Sums of squares for the gap of a 5-state chain with a matrix-product ground state

On an infinite chain with the states |0⟩, |1⟩, |2⟩, |3⟩, |4⟩, Ω has amplitudes ⋯A(s₁)A(s₂)⋯, where
A(0) = [[2,0,2], [0,−1,0], [0,0,−1]]
A(1) = [[0,1,0], [2,0,0], [0,1,0]]
A(2) = [[0,1,0], [−1,0,0], [0,0,0]]
A(3) = [[1,0,−1], [0,2,0], [1,0,1]]
A(4) = [[0,1,0], [2,0,−1], [0,−1,0]]
In H = Σhᵢ, each h projects 2 adjacent sites on the kernel of their density matrix in Ω. Bound the bulk gap Δ.

All bounds are rounded outwards (lower ones down, upper ones up). The percentage width comes from the printed bounds.

The entries of A(s₁)A(s₂) give the 2-site states that occur in Ω:
(1,1): 4|00⟩ + 4|03⟩ + 2|11⟩ − |12⟩ + 2|14⟩ + 2|21⟩ − |22⟩ + 2|24⟩ + 2|30⟩ + 2|41⟩ − |42⟩ + 2|44⟩
(1,2): 4|01⟩ + 2|02⟩ − |10⟩ + 2|13⟩ − |20⟩ + 2|23⟩ + |32⟩ + 2|34⟩ − |40⟩ + 2|43⟩
(1,3): 2|00⟩ − |14⟩ − |24⟩ + 3|30⟩ − 2|33⟩ − |44⟩
(2,1): −2|01⟩ + |02⟩ − 2|04⟩ + 4|10⟩ + 2|13⟩ − 2|20⟩ − |23⟩ + 4|31⟩ − 2|32⟩ + 4|34⟩ + 4|40⟩ + |43⟩
(2,2): |00⟩ − 2|03⟩ + 2|11⟩ + 2|12⟩ + 2|14⟩ − |21⟩ − |22⟩ − |24⟩ − 2|30⟩ + 4|33⟩ + |41⟩ + 2|42⟩ + 3|44⟩
(2,3): |04⟩ + 4|10⟩ − 2|13⟩ − 2|20⟩ + |23⟩ − 2|34⟩ + 5|40⟩ − 3|43⟩
(3,1): −|03⟩ + 2|11⟩ − |12⟩ + 2|14⟩ + 2|30⟩ + 2|33⟩ − 2|41⟩ + |42⟩ − 2|44⟩
(3,2): −|01⟩ + |04⟩ − |10⟩ + 2|13⟩ + 2|31⟩ + |32⟩ + |40⟩ − 2|43⟩
(3,3): |00⟩ − |03⟩ − |14⟩ + |30⟩ + |44⟩
They span 9 of 25 dimensions. Products of length 2 span all 3×3 matrices and 3 sites have exactly 9 zero-energy states. So on any longer stretch those differ only by their end indices, and Ω is the infinite chain's only one. The range of h, split into the parts P that it does not mix, is the orthogonal complement, spanned by these vectors:
P₁: |00⟩ − |03⟩ − |12⟩ + |14⟩ + |22⟩ − |30⟩ − |33⟩; |00⟩ − |03⟩ + |21⟩ − |22⟩ − |30⟩ − |42⟩ − |44⟩; |00⟩ + |11⟩ − |14⟩ − |21⟩ + |24⟩ − |30⟩ − |44⟩; |11⟩ + |12⟩ + 2|22⟩ − |42⟩; |00⟩ − |11⟩ + |12⟩ − |21⟩ + |24⟩ + |33⟩ − |42⟩ − |44⟩; |11⟩ − 2|21⟩ − 2|42⟩; |00⟩ + |03⟩ − |14⟩ − |22⟩ − |30⟩ − 2|41⟩ + |42⟩; |00⟩ − 2|12⟩ − |14⟩ − |24⟩ − |30⟩ + |33⟩ + |41⟩ − |44⟩
P₂: |02⟩ + |04⟩ + |10⟩ + |13⟩ + |20⟩ − |23⟩ − |31⟩; |02⟩ − |04⟩ − |13⟩ + |20⟩ + |32⟩ + |34⟩ − |43⟩; |01⟩ − 2|02⟩ + |10⟩ + |13⟩ + |20⟩; |04⟩ + |10⟩ + |20⟩ + |23⟩ − |32⟩ + |34⟩ − |40⟩ − |43⟩; |04⟩ − |10⟩ − |13⟩ + |20⟩ + |23⟩ + |31⟩ − |32⟩ + |40⟩ + |43⟩; |01⟩ − |04⟩ + |13⟩ + 2|20⟩ − |32⟩ − |34⟩ + |40⟩; |01⟩ + |02⟩ − |13⟩ − |20⟩ − 2|23⟩ + |31⟩ − |40⟩ − |43⟩; |01⟩ + |10⟩ + |13⟩ + |20⟩ − |23⟩ + |31⟩ − 2|34⟩ + |43⟩

The transfer map E(X) = ΣA(s)XA(s)ᵀ is [[5,3,3,3,5], [1,−1,0,−1,−3], [9,−2,5,−2,1], [1,−1,0,−1,−3], [1,1,2,1,2]] on X₁₁,X₁₃,X₂₂,X₃₁,X₃₃ and [[0,3,−1,−4], [3,0,−4,−1], [0,2,3,1], [2,0,1,3]] on X₁₂,X₂₁,X₂₃,X₃₂. From (x + 1)x²(x² − 7x + 22)(x⁴ − 10x³ − 13x² − 54x + 210) = 0 its top eigenvalue is λ = 11.41, with left eigenvector L = [[1,0,0.1677], [0,0.6208,0], [0.1677,0,0.4903]] and right R = [[1,0,−0.01867], [0,1.480,0], [−0.01867,0,0.4168]]. The next in modulus is 4.69e^(±0.23πi), so the correlation length is 1.12.

One site has density matrix [[0.264,0,0,−0.0137,0], [0,0.215,0.0202,0,0.135], [0,0.0202,0.0870,0,−0.000874], [−0.0137,0,0,0.248,0], [0,0.135,−0.000874,0,0.186]]. A single mode Σₓe^(ikx)(Oₓ − ⟨O⟩)Ω is orthogonal to Ω, so Δ is at most its energy f/S, where f and S are the Fourier sums over all x of ⟨O₀†HOₓ⟩ and of the connected Cₓ = ⟨O₀†Oₓ⟩. Cₓ and S come from unrounded values. The 9 best distinct bounds from the |s⟩⟨t|, with k the best multiple of π/2 or π/3 for each O:
O | ⟨O⟩ | C₀, C₁, C₂ | f | k | S | Δ ≤
|0⟩⟨0| | 0.264 | 0.194, −0.00162, 0.00267 | 0.1633 + 0.03096 cos k | π | 0.1970 | 0.672
|0⟩⟨1| | 0 | 0.215, −0.0392, 0.0104 | 0.2324 − 0.04572 cos k | π | 0.3135 | 0.888
|0⟩⟨2| | 0 | 0.0870, −0.0152, −0.00633 | 0.07462 − 0.01833 cos k | π/2 | 0.1000 | 0.747
|1⟩⟨3| | 0 | 0.248, 0.0325, −0.00870 | 0.2600 − 0.01724 cos k | π/3 | 0.3164 | 0.795
|3⟩⟨1| | 0 | 0.215, 0.0325, −0.00870 | 0.197 + 0.00119 cos k | π/3 | 0.283 | 0.699
|3⟩⟨2| | 0 | 0.0870, 0.0171, −0.00713 | 0.08713 + 0.04098 cos k | 2π/3 | 0.07787 | 0.856
|3⟩⟨4| | 0 | 0.186, 0.0331, 0.00515 | 0.1813 − 0.008582 cos k | 0 | 0.2562 | 0.675
|4⟩⟨2| | −0.000874 | 0.0870, −0.0128, 0.00344 | 0.09738 − 0.003594 cos k | π | 0.1193 | 0.847
|4⟩⟨3| | 0 | 0.248, 0.0331, 0.00515 | 0.2536 − 0.01442 cos k | 0 | 0.3184 | 0.752
Optimizing a plane wave of one tensor B that replaces the A's on 1, 2, 3 sites (36, 180, 900 parameters, 6 s) gives Δ ≤ 0.145, 0.127, 0.124 at k = 5π/24.

Lower bounds. Let εₘ be the least nonzero level of m consecutive terms with open ends. Terms more than 1 apart commute, so their products are ≥ 0, and ‖h‖ ≤ 1. Squaring the block and adding its translates, as Knabe did, then gives Δ ≥ (mεₘ − 1)/(m − 1), which no length below makes positive. More flexibly, a semidefinite program makes Σᵢⱼhᵢhⱼ/(m − |i − j|) − γΣhᵢ/m + Y⊗1 − 1⊗Y ≥ 0 on the block, where Y acts on the excited states of m − 1 terms, within each class of strings that they connect. Over all translates Y cancels and only distant products are missing, so H² ≥ γH and Δ ≥ γ.
m | largest matrix | εₘ ≥ | unknowns in Y | γ | seconds
2 | 63 | 0.0797 | 72 | fails (≈ −0.49) | 0.06
3 | 313 | 0.0905 | 3423 | 0.0639 | 15

What mattered at m = 3. Each version of that inequality is limited by a worst block state (uncertified), whose products at distance 0, 1, … add up to about the best γ, in units of its energy. With Y = 0 it has 7, 51, 42% of its energy on successive terms, whereas Y forces equal shares.
version | % of its energy in the leading parts of h | products by distance | γ
Y = 0 | P₁: 70, P₂: 30 | 1.000, −1.357, 0.035 | none
no products beyond distance 1 | P₁: 51, P₂: 49 | 1.000, −1.141 | none
full | P₁: 54, P₂: 46 | 1.0000, −1.0113, 0.0752 | 0.0639
The best trial state puts 54, 46% of its energy in P₁, P₂.

So 0.0639 ≤ Δ ≤ 0.124, a width of 48% of the upper bound. A ring of 6 sites has gap 0.132 (uncertified), but these bounds are for the infinite chain.